The second gap of the optical superlattice 5 cos 2x − 4 cos 4x + 5 cos 8x

An atom on the infinite line has H = −d²/dx² + V with V = 5 cos 2x − 4 cos 4x + 5 cos 8x, of period π, in recoil units. Bound the gap between bands 2 and 3.

Bounds are rounded outwards (lower ones down, upper ones up). Percentages, and bounds on the gap for this V, come from the printed numbers.

V is even, so by Floquet theory gap n lies between the levels aₙ and bₙ that grow out of cos nx and sin nx. Here they are a₂ and b₂, of period π. Subdividing the period proves V ≥ v = −9.34, against −14 from the amplitudes alone.

a₂ is the second level among 1, cos 2x, cos 4x, …, where
V × 1 = 5 cos 2x − 4 cos 4x + 5 cos 8x
V cos 2x = 2.5 − 2 cos 2x + 2.5 cos 4x + 0.5 cos 6x + 2.5 cos 10x
V cos 4x = −2 + 2.5 cos 2x + 2.5 cos 4x + 2.5 cos 6x − 2 cos 8x + 2.5 cos 12x
V cos 6x = 0.5 cos 2x + 2.5 cos 4x + 2.5 cos 8x − 2 cos 10x + 2.5 cos 14x
V cos 8x = 2.5 − 2 cos 4x + 2.5 cos 6x + 2.5 cos 10x − 2 cos 12x + 2.5 cos 16x
Twice the mean of f(H − E)g, for f and g up to cos 8x, is the matrix

  [−2E, 5, −4, 0, 5]
  [5, 2 − E, 2.5, 0.5, 0]
  [−4, 2.5, 18.5 − E, 2.5, −2]
  [0, 0.5, 2.5, 36 − E, 2.5]
  [5, 0, −2, 2.5, 64 − E]

At E = 4.587 its pivots in Gaussian elimination (exact in sign) are −9.17, 0.138, 14.9, 29.5 and −0.420. As two are negative, min–max gives a₂ < 4.587. On the omitted waves H − E ≥ q² + v − E, where q ≥ 10 is the wave number. So the Schur complement is at least the matrix minus Σ uuᵀ/(q² + v − E), with u each wave's column of couplings. For the lower bound take E = 4.543:

omitted | u | denominator
cos 10x | (0, 2.5, 0, −2, 2.5) | 100 − 9.34 − 4.543 = 86.117
cos 12x | (0, 0, 2.5, 0, −2) | 144 − 9.34 − 4.543 = 130.117
cos 14x | (0, 0, 0, 2.5, 0) | 196 − 9.34 − 4.543 = 182.117
cos 16x | (0, 0, 0, 0, 2.5) | 256 − 9.34 − 4.543 = 242.117

The entries that change are
(2, 2): −2.543 − 6.25/86.117 ≈ −2.615576
(2, 4): 0.5 + 5/86.117 ≈ 0.558061
(2, 5): 0 − 6.25/86.117 ≈ −0.072576
(3, 3): 13.957 − 6.25/130.117 ≈ 13.908966
(3, 5): −2 + 5/130.117 ≈ −1.961573
(4, 4): 31.457 − 4/86.117 − 6.25/182.117 ≈ 31.376233
(4, 5): 2.5 + 5/86.117 ≈ 2.558061
(5, 5): 59.457 − 6.25/86.117 − 4/130.117 − 6.25/242.117 ≈ 59.327869

The pivots become −9.09, 0.136, 15.0, 29.0 and 0.557. As only one is negative, a₂ ≥ 4.543.

b₂ is the lowest level among sin 2x, sin 4x, sin 6x, …, where
V sin 2x = 2 sin 2x + 2.5 sin 4x − 4.5 sin 6x + 2.5 sin 10x
V sin 4x = 2.5 sin 2x − 2.5 sin 4x + 2.5 sin 6x − 2 sin 8x + 2.5 sin 12x
V sin 6x = −4.5 sin 2x + 2.5 sin 4x + 2.5 sin 8x − 2 sin 10x + 2.5 sin 14x
V sin 8x = −2 sin 4x + 2.5 sin 6x + 2.5 sin 10x − 2 sin 12x + 2.5 sin 16x
V sin 10x = 2.5 sin 2x − 2 sin 6x + 2.5 sin 8x + 2.5 sin 12x − 2 sin 14x + 2.5 sin 18x
Up to sin 10x the matrix is

  [6 − E, 2.5, −4.5, 0, 2.5]
  [2.5, 13.5 − E, 2.5, −2, 0]
  [−4.5, 2.5, 36 − E, 2.5, −2]
  [0, −2, 2.5, 64 − E, 2.5]
  [2.5, 0, −2, 2.5, 100 − E]

At E = 4.38 its pivots are 1.62, 5.26, 2.17, 41.8 and −1.00. As one is negative, b₂ < 4.38. For the lower bound take E = 4.373:

omitted | u | denominator
sin 12x | (0, 2.5, 0, −2, 2.5) | 144 − 9.34 − 4.373 = 130.287
sin 14x | (0, 0, 2.5, 0, −2) | 196 − 9.34 − 4.373 = 182.287
sin 16x | (0, 0, 0, 2.5, 0) | 256 − 9.34 − 4.373 = 242.287
sin 18x | (0, 0, 0, 0, 2.5) | 324 − 9.34 − 4.373 = 310.287

The entries that change are
(2, 2): 9.127 − 6.25/130.287 ≈ 9.0790
(2, 4): −2 + 5/130.287 ≈ −1.9616
(2, 5): 0 − 6.25/130.287 ≈ −0.0480
(3, 3): 31.627 − 6.25/182.287 ≈ 31.5927
(3, 5): −2 + 5/182.287 ≈ −1.9726
(4, 4): 59.627 − 4/130.287 − 6.25/242.287 ≈ 59.5705
(4, 5): 2.5 + 5/130.287 ≈ 2.5384
(5, 5): 95.627 − 6.25/130.287 − 4/182.287 − 6.25/310.287 ≈ 95.5369

The pivots become 1.63, 5.24, 2.22, 42.5 and 1.79. As none is negative, b₂ ≥ 4.373.

So 0.163 ≤ a₂ − b₂ ≤ 0.214. With other numbers of waves in each sector:

waves | b₂ | a₂ | uncertainty/gap | time
2 | [4.0, 5.3] | [4.50, 4.68] | 852% | 2 ms
3 | [4.364, 4.438] | [4.52, 4.67] | 129% | 2 ms
4 | [4.370, 4.421] | [4.52, 4.67] | 116% | 2 ms
5 | [4.3738, 4.3796] | [4.543, 4.587] | 29% | 2 ms
6 | [4.3740, 4.3752] | [4.547865, 4.547919] | 0.72% | 2 ms
7 | [4.374105, 4.374127] | [4.547865, 4.547909] | 0.038% | 2 ms
8 | [4.3741059, 4.3741138] | [4.547865, 4.547907] | 0.029% | 5 ms
9 | [4.37410615, 4.37410675] | [4.5478666, 4.5478745] | 0.0049% | 2 ms
10 | [4.37410616, 4.37410625] | [4.54786691, 4.54786692] | 5.8×10⁻⁵% | 3 ms

The gap therefore lies in [0.17376066, 0.17376076].

Perturbatively, a₂ − b₂ is about twice the amplitude for scattering from wave number −2 to 2. Keeping only forward steps:
−2 → 0 → 2: 2.5×2.5/4 ≈ 1.5625
−2 → 2: −2
Twice their sum is about −0.875, with the wrong sign.

Changing one amplitude:

amplitude of cos 8x | a₂ − b₂
−5 | [−1.29, −1.28]
0 | [−0.611, −0.610]
2.5 | [−0.228, −0.227]
5 | [0.173, 0.174]
10 | [0.997, 0.998]
15 | [1.79, 1.80]

The change of sign proves that gap 2 closes for some amplitude between 2.5 and 5.